A dilute two-dimensional Bose gas with three repulsive steps

Spinless bosons fill the plane, with ħ = mass = 1 and a pair potential v(r) that is 16 up to r = 0.1, 9 up to r = 0.5, 2.25 up to r = 1 and 0 beyond. We bound the ground-state energy per particle, e, in the thermodynamic limit, at the densities n = 0.00002, n = 5×10⁻⁷, n = 10⁻²⁴ and n = 10⁻⁵⁰.

Bounds on e are rounded outwards (lower ones down, upper ones up), and the gaps between them come from the printed numbers. Each k² is rounded down.

Solve ∇²f = vf outwards, with I₀(κr) and K₀(κr), κ = √v: κ = 4 gives f′/f = 0.7844 at r = 0.1, κ = 3 gives f′/f = 1.813 at r = 0.5 and κ = 1.5 gives f′/f = 1.1266 at r = 1. Matching ln(r/a) gives the scattering length a = exp(−1/1.1266) = 0.4116. Energies marked * are in units of the dilute limit, 2πn/|ln na²|.

Dyson's lemma. If −∇²f + vf = k²f has f > 0 and f′ ≥ 0 up to R, then integrating along rays in the other particles' Voronoi cells gives H ≥ k²X/2, where X counts the particles with a neighbour within R. The others form a packing, so their share is at most 2/(√3 nR²) (Thue), and e ≥ k²(1 − share)/2.

From above, take such an f with f′(b) just above 0, scaled to 1 from b on. Its product over pairs has e = (n/2)∫g(v − ½∇²ln f) (Jackson–Feenberg). The bracket is nonnegative, and as f ≤ 1 the pair distribution obeys g ≤ f²/(1 − h)², with h = n∫(1 − f²). So e ≤ e₂/(1 − h)², where e₂ = (n/2)∫(f′² + vf²).

Quantity | n = 0.00002 | n = 5×10⁻⁷ | n = 10⁻²⁴ | n = 10⁻⁵⁰
na² | 3.39×10⁻⁶ | 8.47×10⁻⁸ | 1.69×10⁻²⁵ | 1.69×10⁻⁵¹
R | 350 | 2100 | 1.5×10¹² | 1.5×10²⁵
k² | 0.00000271 | 5.8×10⁻⁸ | 3.15×10⁻²⁶ | 1.52×10⁻⁵²
packed share | 0.471 | 0.524 | 0.513 | 0.513
e* ≥ | 0.0718 | 0.0715 | 0.0696 | 0.0688
b | 100 | 600 | 4×10¹¹ | 4×10²⁴
h | 0.0593 | 0.0399 | 0.00919 | 0.00439
e₂* | 1.1946 | 1.1540 | 1.0424 | 1.0203
e* ≤ | 1.3500 | 1.2520 | 1.0619 | 1.0294

Cells (Lieb–Yngvason). In Neumann cells of side ℓ, keep a share η of the kinetic energy, with gap Δ = ηπ²/(2ℓ²), and turn the rest into UX, with U = (1 − η)k²/2. In the constant state |0⟩ of p particles, let q be the chance that a pair is within R, and q₀ ≤ 1 its value without walls. Then ⟨X⟩ ≥ x = p(q/q₀)(1 − (1 − q₀)^(p−1)), and counting pairs gives ⟨X²⟩/⟨X⟩ ≤ w = min(p, p(p − 1)q[2 + (p − 2)(4q₀ + (p − 3)q)]/x). Since X ≥ X|0⟩⟨0|X/⟨X⟩, the cell's energy Eₚ is at least the smaller root of E² − (Δ + Uw)E + ΔUx, and E₁ = 0. If Eₚ ≥ μp − c up to a p at which Eₚ ≥ μp, superadditivity extends that to all p, and e ≥ μ − c/(nℓ²). The tables show a few p, and their x, w and Eₚ* use unrounded inputs.

n = 0.00002: ℓ = 310, R = 100, k² = 0.0000418 and η = 0.61 give Δ* = 3.14, U* = 0.817 and q = 0.2428. Take μ* = 0.2536.
p | 2 | 3 | 5
x | 0.4856 | 1.219 | 2.951
w | 2.000 | 3.000 | 5.000
Eₚ* | 0.2770 | 0.6302 | 1.272
Eₚ* − μ*p | −0.2302 | −0.1306 | 0.004
The worst of all p ≤ 5 is p = 1, so e* ≥ 0.2536 − 0.2536/1.922, which certifies 0.121.

n = 5×10⁻⁷: ℓ = 2100, R = 640, k² = 7.37×10⁻⁷ and η = 0.58 give Δ* = 3.36, U* = 0.802 and q = 0.2206. Take μ* = 0.2514.
p | 2 | 4 | 6
x | 0.4412 | 1.950 | 3.728
w | 2.000 | 4.000 | 6.000
Eₚ* | 0.2525 | 0.9331 | 1.509
Eₚ* − μ*p | −0.2503 | −0.0725 | 0.0006
The worst of all p ≤ 6 is p = 1, so e* ≥ 0.2514 − 0.2514/2.205, which certifies 0.137.

n = 10⁻²⁴: ℓ = 1.4×10¹², R = 4.7×10¹¹, k² = 3.35×10⁻²⁵ and η = 0.29 give Δ* = 6.63, U* = 1.08 and q = 0.2595. Take μ* = 0.4457.
p | 2 | 4 | 6
x | 0.5190 | 2.142 | 3.903
w | 2.000 | 4.000 | 6.000
Eₚ* | 0.4452 | 1.648 | 2.679
Eₚ* − μ*p | −0.4462 | −0.1348 | 0.0048
The worst of all p ≤ 6 is p = 2, so e* ≥ 0.4457 − 0.4462/1.96, which certifies 0.218.

n = 10⁻⁵⁰: ℓ = 1.6×10²⁵, R = 4.1×10²⁴, k² = 2.09×10⁻⁵¹ and η = 0.33 give Δ* = 11.8, U* = 1.30 and q = 0.1636. Take μ* = 0.5545.
p | 2 | 6 | 9
x | 0.3272 | 3.259 | 6.012
w | 2.000 | 6.000 | 9.000
Eₚ* | 0.3582 | 3.021 | 4.993
Eₚ* − μ*p | −0.7508 | −0.306 | 0.0025
The worst of all p ≤ 9 is p = 2, so e* ≥ 0.5545 − 0.7508/2.56, which certifies 0.261.

Result | n = 0.00002 | n = 5×10⁻⁷ | n = 10⁻²⁴ | n = 10⁻⁵⁰
e* ≥, cells reoptimized for Temple's Ux(Δ − Uw)/(Δ − Ux) | 0.0851 | 0.103 | 0.193 | 0.237
best gap/upper bound | 91% | 89% | 79% | 75%